Is there a complete gap above band 1 of a body-centred tetragonal lattice with space group I4̄?

An atom in the infinite continuum has H = −∇² + V with

V = −1.5 (cos x cos z + cos y cos z) + 1.5 [cos(2x + y) sin z − cos(x − 2y) sin z].

The coordinates are the phases bᵢ·r of the conventional cell's reciprocal basis, so ∇² = ∂x² + ∂y² + 0.75∂z², with energies in units of ħ²b₁²/2m. Reciprocal vectors G = (h, j, l) have integer entries with h + j + l even, and |G|² = h² + j² + 0.75l². Bound Δ = min E₂(k) − max E₁(k), over the whole Brillouin zone of the primitive cell.

Bounds are rounded outwards (lower ones down, upper ones up), and squared distances are rounded up. Percentages and bounds on Δ come from the printed numbers, unless marked “before rounding” or “by slope”.

Term by term V ≥ −(1.5×2 + 1.5×2) = −6, and subdividing the cell proves V ≥ v = −3.5. Treated as separate oscillators (uncertified), the wells give Δ ≈ 1.5.

well at (in units of π) | per primitive cell | V | curvatures κ | quanta √(2κ) | lowest level
(0.36, 0.18, 0.32) | 4 | −3.49 | 2.02, 6.78, 7.13 | 2.01, 3.68, 3.78 | 1.25
(0, 0, 0) | 1 | −3.00 | 1.50, 1.50, 2.25 | 1.73, 1.73, 2.12 | −0.21
(0, 1, 1/2) | 1 | −3.00 | 2.25, 7.50, 7.50 | 2.12, 3.87, 3.87 | 1.93

Symmetry and time reversal leave 1/8 of the zone, a polyhedron with corners Γ = (0, 0, 0), (1/2, 1/2, 0), (1/2, −1/2, 0), (1/2, 1/2, 1/2), (1/2, −1/2, 1/2), (0, 0, 1), (7/8, 1/8, 0), (7/8, −1/8, 0), (1/8, 1/8, 1) and (1/8, −1/8, 1), where |k|² ≤ 25/32. Plane waves up to a cutoff give upper bounds. On the rest H(k) ≥ d(G) = (|G| − |k|max)² − 3.5. If every d exceeds 0.7, subtracting Σ V|G⟩⟨G|V/(d − 0.7) over them (Schur) gives a lower matrix, whose levels below 0.7 are lower bounds at every k. Where a coarse search puts the edges, the two matrices give:

G² up to | waves | least d | E₁ at (0, 0, 1) | E₂ at (1/2, 1/2, 0)
5 | 27 | (√5.75 − 0.884)² − 3.5 ≈ −1.2 | ≤ −0.491, no lower bound | ≤ 0.337, no lower bound
8 | 63 | (√9.75 − 0.884)² − 3.5 ≈ 1.5 | [−0.818, −0.593] | [−0.213, 0.094]
14 | 145 | (√15.75 − 0.884)² − 3.5 ≈ 6.0 | [−0.6396, −0.6332] | [0.0442, 0.0494]
23.75 | 305 | (√25.75 − 0.884)² − 3.5 ≈ 14.1 | [−0.63632, −0.63619] | [0.04657, 0.04684]

With 305 waves, the symmetry points and corners show that Δ ≤ 0.047 + 0.637 = 0.684:

k | levels for V = 0 | E₁ | E₂
Γ | 0, 7/4 (×8) | [−0.817, −0.816] | [0.592, 0.593]
(1/2, 0, 1/2) | 7/16 (×2) | [−0.706, −0.705] | [0.118, 0.119]
(1/2, 1/2, 0) | 1/2 (×2) | [−0.682, −0.681] | [0.046, 0.047]
(1/2, 1/2, 1/2) | 11/16 (×4) | [−0.679, −0.678] | [0.170, 0.171]
(0, 0, 1) | 3/4 (×2) | [−0.637, −0.636] | [0.225, 0.226]
(7/8, 1/8, 0) | 25/32 (×4) | [−0.644, −0.643] | [0.234, 0.236]

In between, use that H(k) − |k|² is affine in k. Cut the domain into seven cells and freeze the lowest state of each centre. Its energy is at least E₁ and convex in k, so the corners prove E₁ ≤ −0.376:

corners (worst 6 cells) | top Ritz value there
Γ, (1/2, 1/2, 1/2), (1/2, −1/2, 1/2), (1/8, −1/8, 1) | −0.572, −0.376, −0.422, −0.415
Γ, (1/2, 1/2, 1/2), (1/2, −1/2, 1/2), (7/8, −1/8, 0) | −0.568, −0.378, −0.421, −0.410
Γ, (0, 0, 1), (1/8, 1/8, 1), (1/8, −1/8, 1) | −0.411, −0.560, −0.545, −0.545
Γ, (1/2, 1/2, 0), (1/2, 1/2, 1/2), (7/8, 1/8, 0) | −0.522, −0.610, −0.507, −0.435
Γ, (1/2, −1/2, 0), (1/2, −1/2, 1/2), (7/8, −1/8, 0) | −0.522, −0.610, −0.507, −0.435
Γ, (1/2, 1/2, 1/2), (7/8, 1/8, 0), (7/8, −1/8, 0) | −0.487, −0.442, −0.507, −0.456

For E₂, cut the domain afresh, and in each cell add to the lower matrix a large multiple of the projector on the centre's lowest state. That has rank one, so the least eigenvalue μ is still at most E₂. For any point c, μ − |k − c|² is concave in k, so its least value at the corners bounds the whole cell. With rounded entries this gives E₂ ≥ −0.252:

corners (worst 6 cells) | μ there | c | squared distance to c | least difference
Γ, (1/2, 1/2, 1/2), (1/2, −1/2, 1/2), (1/8, −1/8, 1) | 0.483, −0.011, 0.012, 0.070 | (0.48, 0.01, 0.52) | 0.434, 0.241, 0.261, 0.318 | −0.252
Γ, (1/2, 1/2, 1/2), (1/2, −1/2, 1/2), (7/8, −1/8, 0) | 0.444, −0.003, 0.027, 0.077 | (0.52, 0.02, 0.48) | 0.444, 0.232, 0.272, 0.320 | −0.245
Γ, (1/2, 1/2, 1/2), (1/8, 1/8, 1), (1/8, −1/8, 1) | 0.450, 0.044, 0.132, 0.100 | (0.33, 0.21, 0.73) | 0.553, 0.153, 0.104, 0.209 | −0.109
Γ, (1/2, 1/2, 1/2), (7/8, 1/8, 0), (7/8, −1/8, 0) | 0.377, 0.070, 0.159, 0.107 | (0.63, 0.19, 0.24) | 0.477, 0.164, 0.108, 0.203 | −0.100
Γ, (1/2, 1/2, 0), (1/2, 1/2, 1/2), (7/8, 1/8, 0) | 0.398, 0.001, 0.110, 0.143 | (0.54, 0.36, 0.1) | 0.429, 0.029, 0.142, 0.175 | −0.032
Γ, (1/2, −1/2, 0), (1/2, −1/2, 1/2), (7/8, −1/8, 0) | 0.395, 0.002, 0.115, 0.139 | (0.54, −0.35, 0.1) | 0.422, 0.032, 0.145, 0.171 | −0.032

Conversely, E₁ ≥ −0.63632 at (0, 0, 1) and E₂ ≤ 0.04684 at (1/2, −1/2, 0), so Δ ≤ 0.68316. The slack is the distance to that, as a share of its size. Now bisect the worst cell repeatedly, each half keeping its parent's bound if that is better. Here the corner values and distances aren't rounded. For comparison, the last column uses only that √(E + 3.5) has slope at most 1 in k, with at least as many cells.

cells | max E₁ ≤ | min E₂ ≥ | Δ ≥ | slack | time | Δ ≥, by slope
7 + 7 | −0.376 | −0.250 | 0.126 | 82% | 1.1 s | −3.799
40 + 40 | −0.499 | −0.005 | 0.494 | 28% | 8.5 s | −2.095
200 + 200 | −0.615 | 0.046 | 0.661 | 3.2% | 51 s | −0.746
800 + 200 | −0.63607 | 0.04624 | 0.68231 | 0.12% | 74 s | −0.109

So 0.68231 ≤ Δ ≤ 0.68316, and the gap is complete. Before rounding, the cutoff's uncertainty in the two levels behind the upper bound makes up 45% of this interval. Discarding the cells whose bounds rule them out puts the minimum within 0.11 of (1/2, −1/2, 0), up to symmetry. The oscillator estimate is about 2.2 times the gap.

The same proof at other depths gives:

V scaled by | max E₁ | min E₂ | Δ
0.25 | [0.554, 0.578] | [0.455, 0.473] | [−0.123, −0.081]
0.5 | [0.211, 0.230] | [0.385, 0.390] | [0.155, 0.179]
0.75 | [−0.192, −0.172] | [0.247, 0.249] | [0.419, 0.441]
1 | [−0.63632, −0.63607] | [0.04624, 0.04684] | [0.68231, 0.68316]

The gap opens between 0.25 and 0.5 times this depth.